The best order of 4 unequal ions in a linear harmonic trap

4 classical particles move on the x axis: 1 of kind A (charge q = 1, trap energy 0.5x² − 0.5x), 1 of kind B (charge q = 2, trap energy x² − 0.4x), 1 of kind C (charge q = 3, trap energy 1.5x² − 0.3x) and 1 of kind D (charge q = 4, trap energy 2x² − 2x). A pair at distance r adds qq′/r. Find the order in the ground state, and enclose its energy E₀.

Bounds, including the cost of other orders, are rounded outwards (lower ones down, upper ones up), and the closest rival's energy down and its slack up. Percentages come from the printed bounds.

In a fixed order each pair energy is convex in x′ − x, so it lies above its tangent at trial positions, a constant force qq′/r². The particles then decouple. With G the net force on one from the others and the linear term, minimizing kx²/2 − Gx, where k = q, gives E ≥ E_trial − Σ (kx − G)²/(2k) for that whole order. Take CBDA at −1.52, −0.15, 1.32, 2.78. For each later particle, a row gives the distance, the pair energy and the force on that particle.
C₁ | 1.37, 4.37956, 3.197 | 2.84, 4.22535, 1.488 | 4.3, 0.69767, 0.162
B₂ | 1.47, 5.44218, 3.702 | 2.93, 0.68259, 0.233
D₃ | 1.46, 2.73973, 1.877
particle | G | kx | slack
C₁ | −4.547 | −4.56 | 2.8×10⁻⁵
B₂ | −0.338 | −0.3 | 0.00036
D₃ | 5.313 | 5.28 | 0.00014
A₄ | 2.772 | 2.78 | 3.2×10⁻⁵
The rows' pair energies sum to 9.30258 + 6.12477 + 2.73973, and the trap adds 7.32310. The minimum for CBDA is therefore in [25.48961, 25.49019].

trial for CBDA | lower | upper | gap/E₀
equal spacing 1.4 from −1.5, matched to the equilibrium | 25.35 | 25.53 | 0.71%
equilibrium rounded to 0.1 | 25.38 | 25.52 | 0.55%
equilibrium rounded to 0.01 | 25.48961 | 25.49019 | 0.0023%
equilibrium rounded to 0.001 | 25.4901022 | 25.4901073 | 2.0×10⁻⁵%

The closest rival, BCDA, taken at −1.8, −0.4, 1.3, 2.8, has the unbalanced forces 0.012, 0.116, 0.007, −0.135, so it can't go below its energy less its slack, 25.5841 − 0.0114 = 25.5727. Certifying all 24 orders at their equilibria, in interval arithmetic, took 0.03 s. The table has the lowest 14 and the highest two.
rank | order | spacings | E, at least
1 | CBDA | 1.37, 1.47, 1.46 | 25.4901058
2 | BCDA | 1.40, 1.69, 1.46 | 25.5809
3 | CBAD | 1.34, 0.91, 1.20 | 26.123
4 | BCAD | 1.38, 1.09, 1.22 | 26.154
5 | CABD | 1.11, 0.87, 1.46 | 26.478
6 | CDBA | 1.76, 1.41, 1.13 | 26.49
7 | ACBD | 1.21, 1.29, 1.49 | 26.68
8 | BACD | 0.99, 1.02, 1.69 | 26.78
9 | ABCD | 1.03, 1.28, 1.70 | 26.94
10 | CADB | 1.16, 1.19, 1.49 | 27.06
11 | CDAB | 1.75, 1.18, 0.94 | 27.13
12 | ACDB | 1.22, 1.67, 1.50 | 27.38
13 | BDCA | 1.60, 1.54, 1.34 | 27.71
14 | BADC | 1.02, 1.19, 1.58 | 28.71
23 | DBAC | 1.34, 0.86, 1.00 | 30.70
24 | DABC | 1.12, 0.82, 1.24 | 31.04
The first equilibrium's energy is at most 25.4901059. So 25.4901058 ≤ E₀ ≤ 25.4901059, and the ground state is CBDA. Any other order costs at least 0.090 more, about 0.35% of E₀.